A sum of squares for the ionic Hubbard model on an open chain of five sites

The operator cᵢσ removes an electron of spin σ, with nᵢσ = c†ᵢσcᵢσ and nᵢ = nᵢ↑ + nᵢ↓. Summing over both spins, over all sites and over the bonds 1–2, 2–3, 3–4, 4–5, H = −Σ t(c†ᵢσcⱼσ + h.c.) + Σ U nᵢ↑nᵢ↓ + Σ ε nᵢ. There are N particles. Enclose the lowest eigenvalue E₀ for
  (a) t = 1 on 1–2, 4–5 and 3 elsewhere; U = 1; ε = −2 on site 3, 0 on sites 1, 5 and 1 elsewhere; N = 6
  (b) t = 1 on 1–2, 4–5 and 3 elsewhere; U = 6; ε = 3 on sites 2, 4 and 0 elsewhere; N = 2

Bounds are rounded outwards (lower ones down, upper ones up). Unless stated otherwise, percentages come from the rounded numbers as printed.

(a) The aim is to write the energy as a constant plus squares A†A, whose means cannot be negative. H is unchanged by complex conjugation, ↑ ↔ ↓ and the site permutation (1 5)(2 4). Average the ground state over the group that these generate, and write ≃ between operators that then have equal means. Then H ≃ 4n₂↑ − 4n₃↑ − 8c†₁↑c₂↑ − 24c†₂↑c₃↑ + 2n₁↑n₁↓ + 2n₂↑n₂↓ + n₃↑n₃↓. Take
  A₁ = 2c₁↑ − 4c₂↑ + 3c₃↑ − 2c₄↑
    A₁†A₁ = 4n₁↑ + 16n₂↑ + 9n₃↑ + 4n₄↑ − (8c†₁↑c₂↑ − 6c†₁↑c₃↑ + 4c†₁↑c₄↑ + 12c†₂↑c₃↑ − 8c†₂↑c₄↑ + 6c†₃↑c₄↑ + h.c.) ≃ 4n₁↑ + 20n₂↑ + 9n₃↑ − 16c†₁↑c₂↑ + 12c†₁↑c₃↑ − 8c†₁↑c₄↑ − 36c†₂↑c₃↑ + 16c†₂↑c₄↑
  A₂ = 10c†₁↑ + 4c†₂↑ − 3c†₄↑ − 2n₁↓c†₁↑
    A₂†A₂ = 125 − 100n₁↑ − 36n₁↓ − 16n₂↑ − 9n₄↑ + 36n₁↑n₁↓ − (40c†₁↑c₂↑ − 30c†₁↑c₄↑ − 12c†₂↑c₄↑ − 8n₁↓c†₁↑c₂↑ + 6n₁↓c†₁↑c₄↑ + h.c.) ≃ 125 − 136n₁↑ − 25n₂↑ − 80c†₁↑c₂↑ + 60c†₁↑c₄↑ + 24c†₂↑c₄↑ + 36n₁↑n₁↓ + 16n₁↑c†₁↓c₂↓ − 12n₁↑c†₁↓c₄↓
  A₃ = c†₁↑ + 4c†₂↑ + 7c†₃↑ + 3c†₄↑
    A₃†A₃ = 75 − n₁↑ − 16n₂↑ − 49n₃↑ − 9n₄↑ − (4c†₁↑c₂↑ + 7c†₁↑c₃↑ + 3c†₁↑c₄↑ + 28c†₂↑c₃↑ + 12c†₂↑c₄↑ + 21c†₃↑c₄↑ + h.c.) ≃ 75 − n₁↑ − 25n₂↑ − 49n₃↑ − 8c†₁↑c₂↑ − 14c†₁↑c₃↑ − 6c†₁↑c₄↑ − 98c†₂↑c₃↑ − 24c†₂↑c₄↑
  A₄ = 2c†₅↑c₄↑ − 3n₅↑n₅↓
    A₄†A₄ = 4n₄↑ − 4n₄↑n₅↑ + 9n₅↑n₅↓ − (6n₅↓c†₄↑c₅↑ + h.c.) ≃ 4n₂↑ + 9n₁↑n₁↓ − 4n₁↑n₂↑ − 12n₁↑c†₁↓c₂↓
  A₅ = n₃↑n₃↓
    A₅² = n₃↑n₃↓
  (Σn − 6) ≃ −6 + 4n₁↑ + 4n₂↑ + 2n₃↑, whose mean is 0
Let W = 14A₁†A₁ + 3A₂†A₂ + 12A₃†A₃ + 4A₄†A₄ + 72A₅² + 91(Σn − 6), and compare it with the energy term by term:
operator | coefficient in W | in 72H
c†₁↑c₂↑ | 14·(−16) + 3·(−80) + 12·(−8) = −560 | −576
c†₂↑c₃↑ | 14·(−36) + 12·(−98) = −1680 | −1728
n₁↑n₁↓ | 3·36 + 4·9 = 144 | 144
n₂↑n₂↓ | 0 | 144
n₃↑n₃↓ | 72 | 72
n₂↑ | 14·20 + 3·(−25) + 12·(−25) + 4·4 + 91·4 = 285 | 288
n₃↑ | 14·9 + 12·(−49) + 91·2 = −280 | −288
n₁↑ | 14·4 + 3·(−136) + 12·(−1) + 91·4 = 0 | 0
c†₁↑c₃↑ | 14·12 + 12·(−14) = 0 | 0
c†₁↑c₄↑ | 14·(−8) + 3·60 + 12·(−6) = −4 | 0
c†₂↑c₄↑ | 14·16 + 3·24 + 12·(−24) = 8 | 0
n₁↑c†₁↓c₂↓ | 3·16 + 4·(−12) = 0 | 0
n₁↑c†₁↓c₄↓ | 3·(−12) = −36 | 0
n₁↑n₂↑ | 4·(−4) = −16 | 0
1 | 3·125 + 12·75 + 91·(−6) = 729 | 0
So 72H ≃ W − 729 + 3n₂↑ − 8n₃↑ − 16c†₁↑c₂↑ + 4c†₁↑c₄↑ − 48c†₂↑c₃↑ − 8c†₂↑c₄↑ + 16n₁↑n₂↑ + 144n₂↑n₂↓ + 36n₁↑c†₁↓c₄↓. As ⟨W⟩ ≥ 0 and products of n's have means in [0, 1] and the other terms in [−½, ½], E₀ ≥ (−729 − 8 − 8 − 2 − 24 − 4 − 18)/72 = −793/72 ≥ −11.0139.

For an upper bound, fill the orthogonal orbitals (3, 3, 2, −1, −2), (2, 0, −1, 0, 2) and (0, 0, 2, 2, 1) with both spins. Then γᵢⱼ = ⟨c†ᵢcⱼ⟩ for one spin is the sum of vᵢvⱼ/|v|² over the orbitals v, so γ₁₁ = 7/9, γ₂₂ = γ₁₂ = 1/3, γ₃₃ = γ₅₅ = 19/27, γ₄₄ = 13/27, γ₂₃ = 2/9, γ₃₄ = 10/27, γ₄₅ = 8/27. By Wick's theorem, ⟨nᵢnⱼ⟩ = γᵢᵢγⱼⱼ − γᵢⱼ², without the last term for opposite spins, so ⟨n₁↑n₁↓⟩ = 49/81, ⟨n₂↑n₂↓⟩ = 1/9, ⟨n₃↑n₃↓⟩ = ⟨n₅↑n₅↓⟩ = 361/729, ⟨n₄↑n₄↓⟩ = 169/729. This gives −4·(1/3) − 12·(2/9) − 12·(10/27) − 4·(8/27) = −260/27 from the hopping, 49/81 + 1/9 + 2·(361/729) + 169/729 = 157/81 from the interaction and 2·(1/3) − 4·(19/27) + 2·(13/27) = −32/27 from the site terms. So ⟨H⟩ = −719/81 ≤ −8.8765.

Hence −11.0139 ≤ E₀ ≤ −8.8765, a gap of 22% of the energy that the trial state gains by hopping (9.630). Numerically (uncertified) E₀ ≈ −9.5567, so the lower bound has 68% of the slack. Of the unrounded lower bound's slack in the ground state, in shares rounded to add up, the squares in turn hold 3%, 2%, 1%, 11%, 31%, and the leftover terms 52%.

(b) Average as before. Then H ≃ 12n₂↑ − 8c†₁↑c₂↑ − 24c†₂↑c₃↑ + 12n₁↑n₁↓ + 12n₂↑n₂↓ + 6n₃↑n₃↓. Take
  A₁ = 4n₂↑ + 2n₂↓ − 10n₃↑ − 2n₄↑ − 3c†₂↑c₃↑ + 15c†₃↑c₂↑ + 8n₂↑n₂↓ − 2n₃↑n₃↓
    A₁†A₁ = 241n₂↑ + 4n₂↓ + 109n₃↑ + 4n₄↑ + 176n₂↑n₂↓ − 314n₂↑n₃↑ − 16n₂↑n₄↑ − 40n₂↓n₃↑ − 8n₂↓n₄↑ + 44n₃↑n₃↓ + 40n₃↑n₄↑ − 160n₂↑n₂↓n₃↑ − 32n₂↑n₂↓n₄↑ − 16n₂↑n₃↑n₃↓ − 8n₂↓n₃↑n₃↓ + 8n₃↑n₃↓n₄↑ − 32n₂↑n₂↓n₃↑n₃↓ − (162c†₂↑c₃↑ + 30n₃↓c†₂↑c₃↑ + 24n₄↑c†₂↑c₃↑ + h.c.) ≃ 249n₂↑ + 109n₃↑ − 324c†₂↑c₃↑ + 176n₂↑n₂↓ − 274n₂↑n₃↑ − 40n₂↑n₃↓ − 16n₂↑n₄↑ − 8n₂↑n₄↓ + 44n₃↑n₃↓ − 48n₂↑c†₃↑c₄↑ − 60n₃↑c†₂↓c₃↓ − 160n₂↑n₂↓n₃↑ − 32n₂↑n₂↓n₄↑ − 16n₂↑n₃↑n₃↓ − 32n₂↑n₂↓n₃↑n₃↓
  A₂ = 10n₄↓ − 3c†₄↓c₃↓ − 8c†₄↓c₅↓ (a G condition, as squares of one-body operators are called)
    A₂†A₂ = 9n₃↓ + 100n₄↓ + 64n₅↓ − 9n₃↓n₄↓ − 64n₄↓n₅↓ − (30c†₃↓c₄↓ − 24c†₃↓c₅↓ + 80c†₄↓c₅↓ + 24n₄↓c†₃↓c₅↓ + h.c.) ≃ 64n₁↑ + 100n₂↑ + 9n₃↑ − 160c†₁↑c₂↑ + 48c†₁↑c₃↑ − 60c†₂↑c₃↑ − 64n₁↑n₂↑ − 9n₂↑n₃↑ − 48n₂↑c†₁↑c₃↑
  A₃ = 8 − 5n₃↑ − 6n₃↓ − 4n₄↓ − 4c†₁↓c₂↓ + 4c†₂↓c₁↓ − 6c†₂↓c₃↓ − 2n₃↑n₃↓
    A₃†A₃ = 64 + 16n₁↓ + 16n₂↓ − 55n₃↑ − 24n₃↓ − 48n₄↓ − 32n₁↓n₂↓ − 36n₂↓n₃↓ + 76n₃↑n₃↓ + 40n₃↑n₄↓ + 48n₃↓n₄↓ + 16n₃↑n₃↓n₄↓ − (24c†₁↓c₃↓ + 48c†₂↓c₃↓ − 24n₂↓c†₁↓c₃↓ − 30n₃↑c†₂↓c₃↓ − 24n₄↓c†₂↓c₃↓ + h.c.) ≃ 64 + 16n₁↑ − 32n₂↑ − 79n₃↑ − 48c†₁↑c₃↑ − 96c†₂↑c₃↑ − 32n₁↑n₂↑ + 12n₂↑n₃↑ + 40n₂↑n₃↓ + 76n₃↑n₃↓ + 48n₂↑c†₁↑c₃↑ + 48n₂↑c†₃↑c₄↑ + 60n₃↑c†₂↓c₃↓ + 16n₂↑n₃↑n₃↓
  (Σn − 2) ≃ −2 + 4n₁↑ + 4n₂↑ + 2n₃↑, whose mean is 0
Let W = A₁†A₁ + A₂†A₂ + A₃†A₃ − 20(Σn − 2):
operator | in W | in 20H
c†₁↑c₂↑ | −160 | −160
c†₂↑c₃↑ | −324 − 60 − 96 = −480 | −480
n₁↑n₁↓ | 0 | 240
n₂↑n₂↓ | 176 | 240
n₃↑n₃↓ | 44 + 76 = 120 | 120
n₂↑ | 249 + 100 − 32 − 20·4 = 237 | 240
n₂↑n₃↑ | −274 − 9 + 12 = −271 | 0
n₂↑n₄↑ | −16 | 0
n₂↑n₃↑n₃↓ | −16 + 16 = 0 | 0
n₂↑n₃↓ | −40 + 40 = 0 | 0
n₂↑n₄↓ | −8 | 0
n₃↑ | 109 + 9 − 79 − 20·2 = −1 | 0
n₂↑n₂↓n₃↑ | −160 | 0
n₂↑c†₃↑c₄↑ | −48 + 48 = 0 | 0
n₂↑n₂↓n₄↑ | −32 | 0
n₃↑c†₂↓c₃↓ | −60 + 60 = 0 | 0
n₂↑n₂↓n₃↑n₃↓ | −32 | 0
c†₁↑c₃↑ | 48 − 48 = 0 | 0
n₂↑c†₁↑c₃↑ | −48 + 48 = 0 | 0
n₁↑ | 64 + 16 − 20·4 = 0 | 0
n₁↑n₂↑ | −64 − 32 = −96 | 0
1 | 64 − 20·(−2) = 104 | 0
So 20H ≃ W − 104 + 3n₂↑ + n₃↑ + 240n₁↑n₁↓ + 96n₁↑n₂↑ + 64n₂↑n₂↓ + 271n₂↑n₃↑ + 16n₂↑n₄↑ + 8n₂↑n₄↓ + 160n₂↑n₂↓n₃↑ + 32n₂↑n₂↓n₄↑ + 32n₂↑n₂↓n₃↑n₃↓. Thus E₀ ≥ −26/5 = −5.2.

For an upper bound, fill the orbital (1, 2, 3, 2, 1) with both spins. Then γ₁₁ = γ₅₅ = 1/19, γ₂₂ = γ₄₄ = 4/19, γ₃₃ = 9/19, γ₁₂ = γ₄₅ = 2/19, γ₂₃ = γ₃₄ = 6/19. By Wick's theorem, ⟨n₁↑n₁↓⟩ = ⟨n₅↑n₅↓⟩ = 1/361, ⟨n₂↑n₂↓⟩ = ⟨n₄↑n₄↓⟩ = 16/361, ⟨n₃↑n₃↓⟩ = 81/361. This gives −8·(2/19) − 24·(6/19) = −160/19 from the hopping, 12·(1/361) + 12·(16/361) + 6·(81/361) = 690/361 from the interaction and 12·(4/19) = 48/19 from the site terms. So ⟨H⟩ = −1438/361 ≤ −3.9833.

Hence −5.2 ≤ E₀ ≤ −3.9833, a gap of 14% of the energy that the trial state gains by hopping (8.421). Numerically E₀ ≈ −4.4256, so the lower bound has 64% of the slack. The squares hold 17%, 3%, 64%, and the leftover terms 16%.